Bosons with attraction between neighbours on the rhombic chain at filling 1/2

Each site of the infinite rhombic chain (each hub A is linked to the next through two B sites in parallel) holds any number of bosons, n = b†b. An A site (1/3 of all) has 4 neighbours, and a B site has 2 neighbours.
H = −Σ_⟨ij⟩ K_ij − (3/2) Σ_⟨ij⟩ n_i n_j + Σ u_i, with K_ij = b_i†b_j + h.c. and u = 10n(n − 1).
Bound e, the lowest energy per site at mean density ⟨n⟩ = 1/2.

Bounds and percentage ranges are rounded outwards (lower ends down, upper ends up). Gaps and other percentages come from the printed numbers.

Anderson's bound writes H as a sum of overlapping cluster Hamiltonians h, each at least its lowest level. A chemical potential handles the density: replacing u by v = u + 2.5n shifts e by 1.25. Each h conserves N = Σ n, so small N can be diagonalized (levels at or near the minimum are rounded down, to certified floors). For the tail of large N, h is bounded by a sum of one-site floors, since ±K_ij ≤ n_i + n_j, and 2n_i n_j ≤ n_i² + n_j².
A bond, from A to B, has h = −K₁₂ − (3/2)n₁n₂ + ¼v₁ + ½v₂. On |0, 2⟩, |1, 1⟩, |2, 0⟩ it is [25/2, −√2, 0; −√2, 3/8, −√2; 0, −√2, 25/4]. For N = 0…2 the lowest levels are 0, −0.1102, −0.099. For whole n the floor is 1.75n² − 2.875n ≥ 3n − 4.75 on A and 4.25n² − 4.75n ≥ 3n − 3.5 on B, so h ≥ 3N − 8.25, which is at least 0.75 from N = 3 on. So e ≥ −1.25 + 4/3 × (−0.1102) ≥ −1.397.

For the star of bonds around an A site, let h be u + 2.44n at the centre, plus the mean of 2u + 4.88n − 4K − 6n n_centre over its 4 neighbours. For N = 0…5 the lowest levels are 0, −0.261, −0.414, −0.4156, −0.207, 0.317. For whole n the floor is 7n² − 11.56n ≥ 7.8n − 12.36 on the centre and 4.25n² − 4.78n ≥ 7.8n − 8.33 on each of 4 tips, so h ≥ 7.8N − 45.68, which is at least 1.12 from N = 6 on. The stars add up to H with u replaced by u + 2.44n, so e ≥ −1.22 + 1/3 × (−0.4156) ≥ −1.359.

Trial states bound e from above. The best Gutzwiller product of one-site states that was found has probabilities P(0), P(1), … ≈ 0.400, 0.588, 0.012, <0.001, … with |⟨b⟩| = 0.60 on A, and 0.558, 0.439, 0.003, <0.001, … with |⟨b⟩| = 0.54 on B. From its unrounded amplitudes, on-site energy 0.1163, neighbours' interaction −0.5434 and hopping −0.8768 give e ≤ −1.303. Products of clusters of 2 and 1 sites, holding 1/4 of the bonds, give −1.308. Matrix-product states of bond dimension 2, 4, 8 and 12 give −1.324, −1.329, −1.331 and −1.331.

In the table, a cluster's bonds first have equal weights within a class, each with its share of its ends. Then each u, n, K_ij and n_i n_j gets its own weight. The chemical potential is optimized for every entry. Sectors up to the listed N (lower for a row's smaller clusters) are certified one by one, on symmetric states, which hold the lowest level by Perron–Frobenius. A double star is a bond and every bond that touches it. 'With all neighbours' adds every adjacent site, and all bonds among them. A ball of radius 2 has the sites within two steps of one, and their bonds. Gaps from the reweighted bounds to −1.331 are relative to T = 0.950, the size of the hopping energy in the matrix-product state.
clusters | sites | N ≤ | states in the largest sector | e ≥ (equal) | e ≥ (reweighted) | gap | seconds
bonds | 2 | 24 | 25 | −1.396 | −1.396 | 6.8% | 0.2
4-rings | 4 | 6 | 30 | −1.367 | −1.367 | 3.8% | 0.08
stars | 5, 3 | 8 | 53 | −1.371 | −1.359 | 2.9% | 0.3
double stars | 6 | 9 | 575 | −1.358 | −1.357 | 2.7% | 0.8
bonds with all neighbours | 6 | 9 | 728 | −1.357 | −1.356 | 2.6% | 0.7
4-rings with all neighbours | 8 | 11 | 3730 | −1.348 | −1.346 | 1.6% | 1
balls of radius 2 | 7, 8 | 11 | 3730 | −1.349 | −1.346 | 1.6% | 2

Once averaged over the lattice's symmetries, a state has the same ⟨n⟩, ⟨u⟩ and ⟨K⟩ throughout each class, and reweighting exploits that. The optimum of the equally weighted 4-rings with all neighbours has these uncertified averages:
part | averages | its best share of the class's u or K
α: 2 A sites of degree 4 | ⟨n⟩ = 0.63, ⟨u⟩ = 0.22 | 1.00
β: 2 B sites of degree 2 | ⟨n⟩ = 0.43, ⟨u⟩ = 0.05 | 0.70
γ: 4 B sites of degree 1 | ⟨n⟩ = 0.44, ⟨u⟩ = 0.05 | 0.30
4 bonds α–β | ⟨K⟩ = 0.73 | 0.70
4 bonds α–γ | ⟨K⟩ = 0.76 | 0.30
After reweighting, ⟨u⟩ = 0.22 on A sites, ⟨u⟩ = 0.05 on B sites and ⟨K⟩ = 0.74 on bonds. Leaving the weights of n, of u or of the bonds unoptimized gives −1.347, −1.347 or −1.348. With all weights free, also making equivalent sites agree on every P(n) up to n = 4 adds nothing visible. At the reweighted optimum (−1.346) the 8-site cluster has N = 3 and 4 with weights 0.13 and 0.87. Thus −1.346 ≤ e ≤ −1.331, and the Gutzwiller bound is too high by 2.9% to 4.6% of T.

With the hopping scaled by s, using reweighted 4-rings with all neighbours:
s | e ≥ | Gutzwiller e ≤ | its largest |⟨b⟩|
1/4 | −1.009 | −0.717 | 0.50
1/2 | −1.036 | −0.895 | 0.54
3/4 | −1.112 | −1.092 | 0.58
5/4 | −1.599 | −1.530 | 0.63
3/2 | −1.864 | −1.769 | 0.65
2 | −2.420 | −2.281 | 0.68
As e is concave in s, the true hopping energy at s = 1 is at least (−1.864 + 1.331)/0.5 = −1.066 and at most (−1.331 + 1.112)/0.25 = −0.876.